Band minimum with Rashba spin–orbit coupling, in a centred rectangular lattice with plane group c2mm

A spin-½ particle in the infinite plane has H = p² + 0.5 p₁σy − 0.5 p₂σx + V, where p₁ and p₂ are the components of −i∇ along ∇x and across it (on the side of ∇y), and

V = −0.6 C₁ + 0.3 C₂
C₁ = cos x cos y
C₂ = cos x cos 3y

The coordinates are the phases bᵢ·r of the conventional cell's reciprocal basis, so ∇² = ∂x² + 0.5∂y², with energies in units of ħ²b₁²/2m. Reciprocal vectors G = (h, j) have integer entries with h + j even, and |G|² = h² + 0.5j². Bound its least energy E₁ over all Bloch vectors.

Bounds are rounded outwards (lower ones down, upper ones up), and squared distances are rounded up. Percentages come from the printed numbers.

Term by term V ≥ −(0.6×1 + 0.3×1) = −0.9, and subdividing the cell proves V ≥ v = −0.646. First bound E₀, the least energy of p² + V, whose eigenfunction is positive and so fully symmetric.

function | t = p² | mean square
f₁ = 1 | 0 | 1
f₂ = cos x cos y | 1.5 | 1/4
f₃ = cos 2y | 2 | 1/2
f₄ = cos 2x | 4 | 1/2
f₅ = cos x cos 3y | 5.5 | 1/4
f₆ = cos 2x cos 2y | 6 | 1/4
f₇ = cos 4y | 8 | 1/2
f₈ = cos 2x cos 4y | 12 | 1/4

C₁f₁ = f₂
C₂f₁ = f₅
Vf₁ = −0.6 f₂ + 0.3 f₅
C₁f₂ = (1/4) f₁ + (1/4) f₃ + (1/4) f₄ + (1/4) f₆
C₂f₂ = (1/4) f₃ + (1/4) f₆ + (1/4) f₇ + (1/4) f₈
Vf₂ = −0.15 f₁ − 0.075 f₃ − 0.15 f₄ − 0.075 f₆ + 0.075 f₇ + 0.075 f₈

Orthogonal to f₁ and f₂, p² + V ≥ t + v ≥ 2 − 0.646 = 1.354. So E = −0.064 is a lower bound if the Schur complement of p² + V − E on f₁ and f₂ is nonnegative. Each other function lowers that by at most the product of its couplings over t + v − E, which leaves [[a, b], [b, c]], with
a = 0.064 − 0.0225/4.918 ≥ 0.0594
c = 0.391 − 0.0028125/1.418 − 0.01125/3.418 − (9/6400)/5.418 − 0.0028125/7.418 − (9/6400)/11.418 ≥ 0.3849
b = −0.15
As a > 0 and ac ≥ b², E₀ ≥ −0.064. From above, f₁ + u f₂ has energy (−0.3 u + 0.375 u²)/(1 + 0.25 u²), and u = 0.39 gives E₀ ≤ −0.057. More functions give −0.06237 ≤ E₀ ≤ −0.06236.

Without V the least energy is min [p² − 0.5 |p|] = −0.0625, so E₁ ≥ −0.7085. Multiplying the minimizing spinor plane wave by that eigenfunction gives E₁ ≤ E₀ − 0.0625 ≤ −0.1248. Completing squares, H = (p₁ + 0.25σy)² + (p₂ − 0.25σx)² − 0.125 + V. A gauge field, even a matrix one, can't bring the kinetic energy below that of the spinor's modulus, so this diamagnetic inequality gives E₁ ≥ E₀ − 0.125 ≥ −0.1874. Or give a share s of p² to the spin terms and the rest to V, and add the two parts' least energies. These rows include the best of s = 0.1, 0.2, …, 0.9:

s | spin part ≥ | lattice part ≥ | E₁ ≥
0.3 | −0.2084 | −0.0869 | −0.2953
0.5 | −0.1250 | −0.1164 | −0.2414
0.7 | −0.0893 | −0.1718 | −0.2611

V's symmetries, with the spin turned to match, and time reversal leave 1/4 of the zone, a quadrilateral with corners Γ = (0, 0), (0, 1), (3/4, 0) and (1/4, 1). Keep 86 spinor waves, and use H ≥ p² − 0.5 |p| − 0.646 on the rest, with |p| ≥ |G| − max |k|, in a Schur complement at energy 0.6, to get a lower matrix. Cut the domain into cells, and let μ be the lower matrix's least eigenvalue at k, which is at most the lowest band there. For any point c, μ − |k − c|² is concave in k, so its least value at the corners bounds the whole cell. With rounded entries, eight triangles give E₁ ≥ −0.1455:

corners | μ there | c | squared distance to c | least difference
Γ, (0, 1/2), (1/8, 1/2) | −0.0732, −0.1226, −0.1176 | (0.04, 0.35) | 0.0629, 0.0129, 0.0185 | −0.1361
Γ, (1/4, 1/4), (1/8, 1/2) | −0.0732, −0.1264, −0.1176 | (0.15, 0.3) | 0.0675, 0.0113, 0.0207 | −0.1407
Γ, (3/8, 0), (1/2, 1/2) | −0.0732, −0.1174, −0.0136 | (0.25, 0.14) | 0.0723, 0.0255, 0.1273 | −0.1455
(0, 1/2), (0, 1), (1/8, 1/2) | −0.1226, 0.0495, −0.1176 | (0.04, 0.5) | 0.0016, 0.1266, 0.0073 | −0.1249
(1/8, 1/2), (0, 1), (1/4, 1) | −0.1176, 0.0495, 0.0190 | (0.13, 0.51) | 0.0001, 0.1370, 0.1345 | −0.1177
(1/8, 1/2), (1/2, 1/2), (1/4, 1) | −0.1176, −0.0136, 0.0190 | (0.17, 0.5) | 0.0021, 0.1089, 0.1314 | −0.1225
(1/4, 1/4), (1/2, 1/2), (1/8, 1/2) | −0.1264, −0.0136, −0.1176 | (0.2, 0.35) | 0.0075, 0.1013, 0.0169 | −0.1345
(3/8, 0), (3/4, 0), (1/2, 1/2) | −0.1174, 0.0190, −0.0136 | (0.39, 0.07) | 0.0027, 0.1321, 0.1046 | −0.1201

Ritz's value at about (0.0002, 0.358), found by the bisection below, gives E₁ ≤ −0.131763. The slack is the distance to the best upper bound, as a share of E₀ − E₁ ≈ 0.0694. Now bisect the worst cell repeatedly, each half keeping its parent's bound if that is better. Here the corner values and distances aren't rounded.

method | E₁ ≥ | slack | time
diamagnetic | −0.1874 | 80% | –
sharing, s = 0.5 | −0.2414 | 158% | –
two triangles | −0.2207 | 128% | 14 ms
eight triangles | −0.1434 | 17% | 80 ms
30 triangles | −0.13236 | 0.86% | 0.3 s
120 triangles | −0.131765 | 0.0029% | 1.3 s

So −0.131765 ≤ E₁ ≤ −0.131763. At Γ the band is at least −0.0732, so the minimum isn't there. The spin terms gain between 1.11 and 1.12 times what they do without V. At other couplings:

spin–orbit terms times | E₀ − E₁ | without V | a near-best k
0.5 | [0.0171, 0.0172] | 0.0156 | (0, 0.18)
1 | [0.0693, 0.0695] | 0.0625 | (0.0002, 0.36)
1.5 | [0.1589, 0.1590] | 0.1406 | (0, 0.55)